Temple and Schur bounds for Ni₅ as an edge-capped square

All 5 sites are Ni²⁺ (s = 1). H = Σ J Sᵢ·Sⱼ over 6 bonds (model values, cm⁻¹):
J = 10 on 1–4, 1–5, 2–3, 2–5, 3–4
J = 9 on 1–2
Bound E(S), the lowest energy of total spin S, and find the ground state's spin.

Bounds are rounded outwards (lower ones down, upper ones up), and the squared elements w and the terms of Schur's sum are rounded up. Errors and differences come from the printed numbers.

With S(…) summing spins, H is H₀ = 10 S₁·S₅ + 10 S(1,3,5)·S(2,4) plus V = −S₁·S₂ − 10 S₄·S₅. If S(1,5), S(1,3,5) and S(2,4) have spins a, b and c, H₀ has Kambe's levels ε = 5 a(a+1) − 5 b(b+1) − 5 c(c+1) + 5 S(S+1) − 20. Piece by piece,
  −S₁·S₂ ≥ −1×1 = −1
  −10 S₄·S₅ ≥ −10×1×1 = −10
So V ≥ −1 − 10 = −11.

By Weyl, a sector's nth level is at least its nth ε − 11; ρ is this bound for n = 2. Its first Kambe state has ⟨H⟩ = η ≥ E, where each bond of V adds J × projection factors × the dot product of the groups it joins. V's squared elements w to other states follow from 6j symbols, and only nonzero ones are listed. Temple gives E ≥ η − Σw/(ρ − η) if η < ρ. The Schur complement gives E ≥ L if L < ρ and Σ w/(ε − 11 − L) ≤ η − L.

S = 0, 6 multiplets: (a, b, c) = (1, 2, 2) at ε = −70, (2, 2, 2) at −50, (0, 1, 1) at −40, (1, 1, 1) at −30, …
  η = −70 − 1×(1/4)×(1/2)×(−6) − 10×(1/2)×(1/4)×(−6) = −61.75, and ρ = −61.
  To (2, 2, 2) at −50: w = (−1 + 10)²×3/16 < 15.19
  To (0, 1, 1) at −40: w = (−1 − 10)²×5/9 < 67.23
  To (1, 1, 1) at −30: w = (−1 + 10)²×5/48 = 8.4375
  To (2, 1, 1) at −10: w = (−1 − 10)²×1/144 < 0.8403
  Temple: E ≥ −61.75 − 91.6978/0.75 ≥ −184.02, worse than Weyl's −81.
  Schur: L = −68.14 works, as 15.19/7.14 + 67.23/17.14 + 8.4375/27.14 + 0.8403/47.14 ≤ 2.128 + 3.923 + 0.311 + 0.018 = 6.38 ≤ 6.39.

S = 1, 15 multiplets: (a, b, c) = (2, 3, 2) at ε = −70, (1, 2, 2) at −60, (0, 1, 2) at −50, (1, 1, 2) at −40, …
  η = −70 − 1×(1/3)×(1/2)×(−8) − 10×(1/2)×(1/3)×(−8) = −166/3, between −55.334 and −55.333, and ρ = −71.
  To (1, 2, 2) at −60: w = (−1 + 10)²×7/60 = 9.45
  To (1, 2, 1) at −40: w = (−1 − 10)²×7/20 = 42.35
  To (2, 2, 2) at −40: w = (−1 − 10)²×7/180 < 4.706
  To (2, 2, 1) at −20: w = (−1 + 10)²×7/60 = 9.45
  Temple fails, as η ≥ ρ.
  Schur: L = −71.69 works, as 9.45/0.69 + 42.35/20.69 + 4.706/20.69 + 9.45/40.69 ≤ 13.696 + 2.047 + 0.228 + 0.233 = 16.204 ≤ 16.356.

S = 2, 15 multiplets: (a, b, c) = (2, 3, 2) at ε = −50, (1, 2, 2) at −40, (0, 1, 2) at −30, (2, 3, 1) at −30, …
  η = −50 − 1×(1/3)×(1/2)×(−6) − 10×(1/2)×(1/3)×(−6) = −39, and ρ = −51.
  To (1, 2, 2) at −40: w = (−1 + 10)²×3/10 = 24.3
  To (2, 3, 1) at −30: w = (−1 + 10)²×2/9 = 18
  To (1, 2, 1) at −20: w = (−1 − 10)²×7/30 < 28.24
  To (2, 2, 2) at −20: w = (−1 − 10)²×1/10 = 12.1
  To (2, 2, 1) at 0: w = (−1 + 10)²×7/90 = 6.3
  Temple fails, as η ≥ ρ.
  Schur: L = −53.25 works, as 24.3/2.25 + 18/12.25 + 28.24/22.25 + 12.1/22.25 + 6.3/42.25 ≤ 10.8 + 1.47 + 1.27 + 0.544 + 0.15 = 14.234 ≤ 14.25.

Diagonalization certifies −65.736 ≤ E(0) ≤ −65.735. Errors from that upper end, relative to η − E ≈ −61.75 + 65.735 = 3.985, with Schur and Ritz keeping the lowest Kambe states exactly:
  Weyl: ≥ −81 (383%)
  Temple: ≥ −184.02 (2968%)
  1 state: ≥ −68.14 (60%), ≤ −61.75 (100%)
  2 states: ≥ −67.00 (32%), ≤ −62.33 (85%)
  3 states: ≥ −66.23 (12%), ≤ −64.97 (19%)
  4 states: ≥ −65.749 (0.35%), ≤ −65.684 (1.3%)
With the true second level, about −39.63, in place of ρ, Temple's formula would give −61.75 − 91.6978/22.12 ≈ −65.90, an error of 4.1%.

For other spins Weyl gives E(3) ≥ −31 from (2, 3, 2), E(4) ≥ 9 from (2, 3, 2), E(5) ≥ 59 from (2, 3, 2). That leaves S = 0 and 1 open. With every sector diagonalized, E(0) ≤ −65.735 and any other spin has E ≥ −61.703, so 0 is lowest, by at least 4.032 cm⁻¹.